Is there a gap in a chain of 3 species with biased exchange?

Each site of an infinite chain has the states |0⟩, |1⟩, |2⟩, and H = Σhᵢ, where hᵢ acts on 2 consecutive sites as P₁ + P₂, with orthogonal projectors on
P₁: 2|01⟩ − 3|10⟩
P₂: |02⟩ − 4|20⟩
Bound Δ, the infimum of the positive spectrum over all finite defects and domain walls between zero-energy states.

All bounds are rounded outwards (lower ones down, upper ones up). The percentage after “at least” comes from the printed bounds, and is rounded down.

The moves conserve the counts N(1) and N(2). Up to period 3, the repeating patterns on which no term acts are 0, 1, 2, 12, 112 and 122.

Upper bounds. H maps a finite defect in such patterns only to other shapes and positions of it, and any positive level among these is at least Δ (z is the Bloch phase per step, tried at ±1). A search of hundreds of defects for low levels gave these examples:
- …000 2 000… only hops, in steps of 1. On it 17H = 17 − 4z − 4z⁻¹. At z = 1 this is 9/17.
- …1212 0 1212… and …2121 0 2121… form a closed class, which travels in steps of 2. On it 221H = [[276,−52−102z⁻¹], [−52−102z,166]]. At z = 1 the lowest level is (221 − 11√221)/221 ≤ 0.2601.
- …000 1 000… only hops, in steps of 1. On it 13H = 13 − 6z − 6z⁻¹. At z = 1 this is 1/13.

On 3 sites, h₁+h₂ splits the strings on which it acts into connected classes:
001 010 100 (and 1 more with this spectrum): [[4,−6,0], [−6,13,−6], [0,−6,9]]/13, eigenvalues 0, 7/13, 19/13
002 020 200 (and 1 more with this spectrum): [[1,−4,0], [−4,17,−4], [0,−4,16]]/17, eigenvalues 0, 13/17, 21/17
012 102 120: [[68,−102,0], [−102,166,−52], [0,−52,208]]/221, characteristic polynomial x(221x² − 442x + 212), eigenvalues 0, 0.798, 1.20
021 201 210: [[13,−52,0], [−52,276,−102], [0,−102,153]]/221, characteristic polynomial x(221x² − 442x + 157), eigenvalues 0, 0.462, 1.54

On 4 sites, h₁+h₂+h₃ has these lowest classes:
0001 0010 0100 1000 (and 1 more with this spectrum): [[4,−6,0,0], [−6,13,−6,0], [0,−6,13,−6], [0,0,−6,9]]/13, characteristic polynomial x(x − 1)(169x² − 338x + 97), eigenvalues 0, (13 − 6√2)/13, 1, (13 + 6√2)/13
0011 0101 0110 1001 1010 1100: [[4,−6,0,0,0,0], [−6,17,−6,−6,0,0], [0,−6,13,0,−6,0], [0,−6,0,13,−6,0], [0,0,−6,−6,22,−6], [0,0,0,0,−6,9]]/13, characteristic polynomial x(x − 1)(169x² − 338x + 97)(169x² − 507x + 266), eigenvalues 0, (13 − 6√2)/13, (39 − √457)/26, 1, (13 + 6√2)/13, …
0211 2011 2101 2110: [[13,−52,0,0], [−52,276,−102,0], [0,−102,221,−102], [0,0,−102,153]]/221, characteristic polynomial x(x − 1)(2873x² − 5746x + 1429), eigenvalues 0, 0.291, 1, 1.71

Lower bounds. Let εₘ be the least nonzero level of m consecutive terms with open ends. Terms more than 1 apart commute, so their products are ≥ 0, and ‖h‖ ≤ 1. Squaring the block and adding its translates, as Knabe did, then gives Δ ≥ (mεₘ − 1)/(m − 1), which no length below makes positive. Gosset and Mozgunov's weights j(m + 1 − j) on the terms give (ε₇ − 1/12) at m = 7. A semidefinite program also finds a γ for which H² − γH splits into positive m-term pieces and positive distant products, so Δ ≥ γ.
m | largest matrix | εₘ ≥ | in the class of | Gosset–Mozgunov | unknowns in the program | γ | seconds
2 | 3 | 0.4618 | 021 | none | 2 | 0.0769230 | 0.03
3 | 6 | 0.2910 | 0211 | none | – | not run | 0.01
4 | 10 | 0.2155 | 02111 | 0.0184 | – | not run | 0.03
5 | 20 | 0.1749 | 021111 | 0.0350 | – | not run | 0.08
6 | 35 | 0.1502 | 0211111 | 0.0446 | – | not run | 0.2
7 | 70 | 0.1341 | 02111111 | 0.0507 | – | not run | 0.6

A short certificate, checked exactly, is M = {h₁,h₂} + ΣᵢΣ_P aᵢ(P) Pᵢ ≥ 0, where h = ΣP:
projector | a₁, a₂ | 1 − Σa
P₁ | 6/13, 6/13 | 1/13
P₂ | 2/3, 10/39 | 1/13
The anticommutators have total weight 1 at distance 1, as in H², and farther terms commute and have products ≥ 0. So the translates of M add up to at most H² − (1/13)H, and Δ ≥ 1/13. On each class of connected states on which a term acts, M is
001 010 100 (and 1 more with this spectrum): [[24,−60,36], [−60,150,−90], [36,−90,54]]/169, eigenvalues 0 (×2), 228/169
002 020 200 (and 1 more with this spectrum): [[170,−836,624], [−836,4410,−4264], [624,−4264,7072]]/11271, eigenvalues 0, 0.119, 0.914
012 102 120: [[1224,−2070,936], [−2070,3586,−1924], [936,−1924,2080]]/8619, eigenvalues 0, 0.108, 0.692
021 201 210: [[338,−1976,936], [−1976,11624,−5580], [936,−5580,2754]]/8619, eigenvalues 0, 0.00756, 1.70

The certificate meets the last defect's level, so Δ = 1/13 exactly. The level ε₇ exceeds Δ by at least 74%.